Barta's bound for the Heisenberg model on a 13-site fragment of the simple cubic lattice

For 13 spins 1/2, H = Σ Sᵢ·Sⱼ over 19 bonds: 1–2, 1–5, 2–3, 2–4, 2–6, 3–7, 4–9, 5–6, 5–8, 6–7, 6–9, 7–10, 8–9, 8–11, 9–10, 9–12, 10–13, 11–12, 12–13. Bound the lowest energy E with total Sᶻ = 1/2, and the step from E to the lowest energy with Sᶻ = 3/2.

Bounds are rounded outwards (lower ones down, upper ones up) unless marked “about”. Errors and the step's range come from the printed bounds.

Rotating the sublattice {2,5,7,9,11,13} by π about z (Marshall) makes every exchange element −1/2, so E ≥ min Hψ/ψ for any ψ > 0 on the 1716 configurations with 6 spins down. By Lieb–Mattis the ground state has spin (7 − 6)/2 = 1/2, so E is its energy. If a counts antiparallel bonds, ψ = 1 has Hψ/ψ = 4.75 − a. As a is at most 19 and averages 19×2×6×7/(13×12) = 133/13, −14.25 ≤ E ≤ −5.480.

Take ψ = tᵃ with t = 1.26. Exchanging an antiparallel bond's spins adds −½t^(the change in a) to the diagonal energy. The worst configuration at each a:
a | configurations | down spins of the worst | Hψ/ψ
19 | 1 | {2,5,7,9,11,13} | −4.75 − ½(6t⁻³ + 5t⁻⁴ + 3t⁻⁵ + 4t⁻⁶ + t⁻⁷) ≥ −8.313
17 | 3 | {1,3,6,8,10,12} | −3.75 − ½(2t⁻² + 6t⁻³ + 6t⁻⁴ + 3t⁻⁵) ≥ −7.543
16 | 9 | {2,3,5,9,11,13} | −3.25 − ½(t³ + t⁻¹ + 3t⁻² + 5t⁻³ + 2t⁻⁴ + 2t⁻⁵ + 2t⁻⁶) ≥ −7.804
15 | 25 | {2,5,7,8,10,12} | −2.75 − ½(2 + 6t⁻¹ + 2t⁻² + 2t⁻³ + 3t⁻⁴) ≥ −7.856
14 | 55 | {2,4,5,7,11,13} | −2.25 − ½(t⁵ + 4t⁻¹ + 5t⁻² + 4t⁻³) ≥ −8.000
13 | 108 | {1,3,6,8,9,12} | −1.75 − ½(t⁴ + t³ + t + 4t⁻¹ + 4t⁻² + 2t⁻³) ≥ −7.988
12 | 226 | {2,5,6,7,11,13} | −1.25 − ½(t⁷ + 3 + 6t⁻¹ + 2t⁻²) ≥ −8.282
11 | 331 | {1,3,4,8,9,10} | −0.75 − ½(t⁵ + t⁴ + 2t + 3 + 2t⁻¹ + 2t⁻²) ≥ −7.782
10 | 322 | {3,4,5,8,9,10} | −0.25 − ½(t⁴ + 2t³ + t² + 3t + 2 + t⁻¹) ≥ −7.592
9 | 305 | {5…9,12} | 0.25 − ½(t⁶ + 2t³ + t² + 3t + 1 + t⁻¹) ≥ −7.332
8 | 205 | {1,2,3,4,11,13} | 0.75 − ½(t⁶ + t⁵ + 2t³ + 2t + 2t⁻¹) ≥ −6.893
7 | 89 | {5…10} | 1.25 − ½(t⁶ + t⁴ + 5t³) ≥ −7.012
6 | 29 | {4,8…12} | 1.75 − ½(t⁷ + 2t⁴ + t² + t + t⁻¹) ≥ −5.113
5 | 6 | {1,5,8,11,12,13} | 2.25 − ½(t⁵ + 3t⁴ + t³) ≥ −4.119
4 | 2 | {1,2,3,5,6,7} | 2.75 − ½(t⁷ + 3t⁴) ≥ −3.552
So E ≥ −8.313. Raising t worsens the row a = 12, and lowering it a = 19. Numerically, those values of a hold 13% and 17% of the true state's weight.

For comparison, H is the sum of the stars of 2, 3, 4 and 5 bonds around {2,5,7,9,11,13}, with the minima −(2 + 2)/4, −(3 + 2)/4, −(4 + 2)/4 and −(5 + 2)/4, so E ≥ −2×1 − 2×1.25 − 1.5 − 1.75 = −7.75.

The eigenvector certifies −7.14833 ≤ E ≤ −7.14832. Barta's and Rayleigh's bounds, each optimized, with parameters counted after symmetry and errors relative to that upper end:
  tᵃ (1 parameter): −8.298 (16%) and −6.862 (4.0%)
  a factor per bond and site (20 parameters): −7.672 (7.3%) and −7.010 (1.9%)
  + pairs at distance 2 (38 parameters, 0.4 s): −7.527 (5.3%) and −7.076 (1.0%)
  + all pairs (45 parameters, 0.3 s): −7.444 (4.1%) and −7.098 (0.70%)
Rayleigh's best t is about 1.375, and at its unrounded value Barta's bound is about −10.4.

With 5 spins down, such functions give [−6.849, −6.468]. So by them alone the step lies between −6.849 + 7.098 = 0.249 and −6.468 + 7.444 = 0.976. That sector's eigenvector certifies [−6.50778, −6.50777], and the two eigenvectors narrow the difference to [0.64054, 0.64056].